Weighted clusters for the spin-1/2 J–Q model on a bond-depleted triangular lattice, J = (1, 1, 1), Q = 2

Spins 1/2 sit on an infinite triangular lattice with 2/9 of its bonds removed. Its 2D cell has nine sites (A1, A2, B, C1 to C6), and C5(1,0) is C5 shifted by (1,0) cells. Each cell's 21 bonds form three symmetry classes:
class 1, J₁ = 1: C1–C4, C2–C3, C5–C6 (making dimers)
class 2, J₂ = 1: A1–C1, A1–C2, A1–C3, A1–C4, A1–C5(1,0), A1–C6(1,0), A2–C1(0,−1), A2–C2, A2–C3, A2–C4(0,−1), A2–C5, A2–C6 (making a connected net)
class 3, J₃ = 1: B–C1, B–C2, B–C3(−1,1), B–C4(−1,0), B–C5, B–C6(0,1) (making six-arm stars)
H = Σ J Sᵢ·Sⱼ − Q Σ R counts each bond once, with Q = 2 and ħ = 1. Each cell has a term R on the rings A1–C1–B–C2, A1–C3–B(1,−1)–C6(1,0), A1–C4–B(1,0)–C5(1,0), A2–C1(0,−1)–B(0,−1)–C6, A2–C2–B–C5 and A2–C3–B(1,−1)–C4(0,−1). On a ring 1–2–3–4, R = Π₁₂Π₃₄ + Π₁₄Π₂₃, with the singlet projector Πᵢⱼ = 1/4 − Sᵢ·Sⱼ. Bound the ground-state energy per site, e.

Bounds are rounded outwards (lower ones down, upper ones up). Unless stated otherwise, gaps and percentages come from the printed numbers.

Let c₁, c₂, c₃ be the means of ⟨S·S⟩ over each class and r that of ⟨R⟩ over the rings. Then e = (1/3)c₁ + (4/3)c₂ + (2/3)c₃ − (4/3)r. One bond has S·S = −3/4, 1/4 at total spin 0, 1, with levels −0.75, 0.25. R lies between 0 and 3/2. Term by term, e ≥ −(7/3) × 0.75 − (2/3) × 3 = −3.7500.

Any state bounds e from above. These repeat a unit along the given cell vectors, perhaps with commuting or disjoint gates on top, so that interval arithmetic can evaluate them on the infinite lattice.
optimized unit | repeated by | e ≤
nine unentangled spins | (1,0) (0,1) | −1.0833
one 16-site and one 2-site cluster | (1,0) (1,−2) | −1.3940
one 15-site and one 12-site cluster joined by five 4-site and two 3-site gates | (1,0) (1,−3) | −1.4903

For Anderson's cluster bound, spread one cell's total couplings, 3 for c₁, 12 for c₂, 6 for c₃ and −12 for r, over the matching terms in a cluster, to make an operator W. Averaged over its symmetry copies, ⟨W⟩ = 9e in the ground state, so e ≥ λ/9 for its lowest eigenvalue λ. The weights can be tuned, and other terms added with weights that cancel over equivalent places, since neither changes that average. These are six of 48 clusters tried with tuned weights, each the best trade-off of bound and simplicity in its size range, except V, picked as a weaker contrast:
I, a class-2 bond with five of its seven neighbours: A1, C1, C4, C2, B, C5(1,0), C6(1,0)
II, a square with four of its ten neighbours and one further site: A1, C1, B, C2, C4(−1,0), C3(−1,1), A2(−1,1), C3, C4
III, a square with six of its ten neighbours and one further site: A1, C1, B, C2, C4(−1,0), C3(−1,1), A2(−1,1), C3, C4, C5(1,0), C6(1,0)
IV, a square with eight of its ten neighbours and one further site: A1, C1, B, C2, C4(−1,0), C3(−1,1), A2(−1,1), C3, C4, C5(1,0), C6(1,0), C5, C6(0,1)
V, A1 with its six neighbours and six further sites: A1, C1, C2, C3, C4, C5(1,0), C6(1,0), A2, A2(1,0), A2(0,1), B, B(1,0), B(1,−1)
VI, a class-1 bond with its four neighbours and ten further sites: C1, C4, A1, A2(0,1), B, B(1,0), C1(1,0), C4(−1,0), C2, C3(0,1), C5(1,0), C6(0,1), C3, C2(0,1), C5(0,1), C6(1,0)

The table has certified lower bounds on e, with the number of free weights in brackets. The gap is from a row's best bound to the best trial state's energy, relative to 1.3236, that state's depth below the infinite-temperature energy −1/6.
cluster | sites | bonds by class | equal weights | tuned weights | added pair terms | added four-site terms | gap | seconds
I | 7 | 2+5+2 | −2.7282 | −2.1683 (6) | −2.1511 (12) | −2.1152 (49) | 47% | 0.2
II | 9 | 2+6+4 | −2.2039 | −1.9055 (4) | −1.9052 (7) | −1.9047 (31) | 31% | 0.3
III | 11 | 3+8+4 | −2.1588 | −1.7568 (6) | −1.7456 (13) | −1.7148 (72) | 17% | 10
IV | 13 | 3+8+6 | −2.1055 | −1.6430 (7) | −1.6094 (22) | not run | 9.0% | 3
V | 13 | 3+12+6 | −1.9960 | −1.9934 (1) | −1.9916 (2) | −1.9894 (10) | 38% | 2
VI | 16 | 5+12+8 | −1.8853 | −1.7088 (5) | −1.6950 (13) | not run | 15% | 22
On IV, tuned weights close 75% of the gap from −2.1055 and added pair terms 5.5%. The 11 sites of III beat the 13 of V by 0.2746.

Number the sites of IV from 1 to 13. Each row's terms share its weight evenly.
for | terms | equal weight | mean in a ground state of that W | tuned weight
c₁ | 2–9, 4–8 | 2 | −0.217 | 0.9
c₁ | 10–11 | 1 | −0.750 | 2.1
c₂ | 1–2, 1–4 | 3 | −0.494 | −1.9
c₂ | 1–8, 1–9 | 3 | 0.069 | 8.9
c₂ | 1–10, 1–11 | 3 | 0.000 | 9.4
c₂ | 5–7, 6–7 | 3 | −0.500 | −4.4
c₃ | 2–3, 3–4 | 2 | −0.322 | −3.5
c₃ | 3–5, 3–6 | 2 | −0.342 | 1.9
c₃ | 3–12, 3–13 | 2 | −0.118 | 7.6
r | 1–2–3–4 | −6 | 1.101 | −8.2
r | 7–6–3–5 | −6 | 1.137 | −3.8
Equal weights let c₂ be −0.500 on 5–7 but 0.069 on the equivalent 1–8. Tuning gives these two terms the weights −2.2 and 4.5, and both means become −0.315 in a mixture of the tuned W's lowest states. For total Sᶻ = 3/2, 5/2, 7/2, 9/2, 11/2, W's lowest levels are −14.7938, −14.7938, −14.7938, −14.7431, −5.5054, and no other sector goes below the least of them. With these rounded weights, interval Cholesky factorization proves W ≥ −14.7939, so e ≥ −1.6438. The table's −1.6430 comes from a separate certificate, with the weights tuned to seven decimals.

That optimum still tells apart operators that the lattice makes equivalent. Added terms equalize the sets (a), (b) and (c) in turn, each the best of up to four tried, using eight of the 15 further free weights.
set | added terms | mean just before its turn | weight
(a) | S·S on 2–4 | 0.250 | 2
(a) | S·S on 2–13, 4–12 | 0.221 | −3.42
(a) | S·S on 5–6 | 0.250 | 1.07
(a) | S·S on 5–12, 6–13 | 0.223 | −1.39
(a) | S·S on 8–11, 9–10 | 0.242 | 1.74
(b) | S·S on 2–5, 4–6 | 0.182 | −2.12
(b) | S·S on 12–13 | 0.247 | 2.12
(c) | S·S on 2–8, 4–9 | 0.217 | −0.61
(c) | S·S on 2–10, 4–11 | 0.214 | −0.69
(c) | S·S on 8–10, 9–11 | 0.247 | 2.45
(c) | S·S on 8–12, 9–13 | 0.206 | −1.15
The eleven earlier weights are now 1.82, 1.18, −1.27, 8.75, 9.16, −4.64, −3.36, 1.51, 7.85, −8.03, −3.97. With this rounding, W ≥ −14.5391, so e ≥ −1.6155, a gain of 0.0283. With unrounded weights, the three steps bring 38.6%, 34.9% and 26.5% of the gain. The table's −1.6094 comes from a separate certificate, with all 22 free weights tuned to seven decimals.

The best lower bound is the table's entry for IV with added pair terms, whose certificate isn't printed. So −1.6094 ≤ e ≤ −1.4903, which is 0.4070 to 0.5261 below the unentangled state's −1.0833. Diagonalizing 18 sites with periods (1,0) (1,−2) gives an uncertified −1.5471.
uncertified mean | optimum of cluster IV | best trial state | difference × coefficient in e
c₁ | 0.1970 | 0.2144 | 0.0058
c₂ | −0.3093 | −0.3053 | 0.0053
c₃ | −0.3016 | −0.3136 | −0.0080
r | 0.7962 | 0.7093 | 0.1159
The last column adds up to 0.1190, which differs from cluster IV's gap of 0.1191 owing to rounding.

Retuning cluster IV, without added terms, at other values of Q gives these bounds, beside its uncertified means:
Q | e ≥ | c₁ | c₂ | c₃ | r
0.5 | −0.8341 | 0.23 | −0.33 | −0.32 | 0.79
1 | −1.1000 | 0.23 | −0.32 | −0.31 | 0.81
1.5 | −1.3704 | 0.22 | −0.32 | −0.31 | 0.82
2.5 | −1.9168 | 0.22 | −0.31 | −0.30 | 0.82
3 | −2.1914 | 0.22 | −0.31 | −0.30 | 0.82
4 | −2.7418 | 0.21 | −0.31 | −0.29 | 0.83
Used as a trial state at another Q, the original ground state has energy e + (−(2/3)r)(Q − 2), which can't be below that row's bound. Since e ≤ −1.4903, Q = 4 gives r ≤ (−2.7418 + 1.4903)/(−4/3) ≤ 0.939 and Q = 0.5 gives r ≥ (−0.8341 + 1.4903)/1 ≥ 0.656.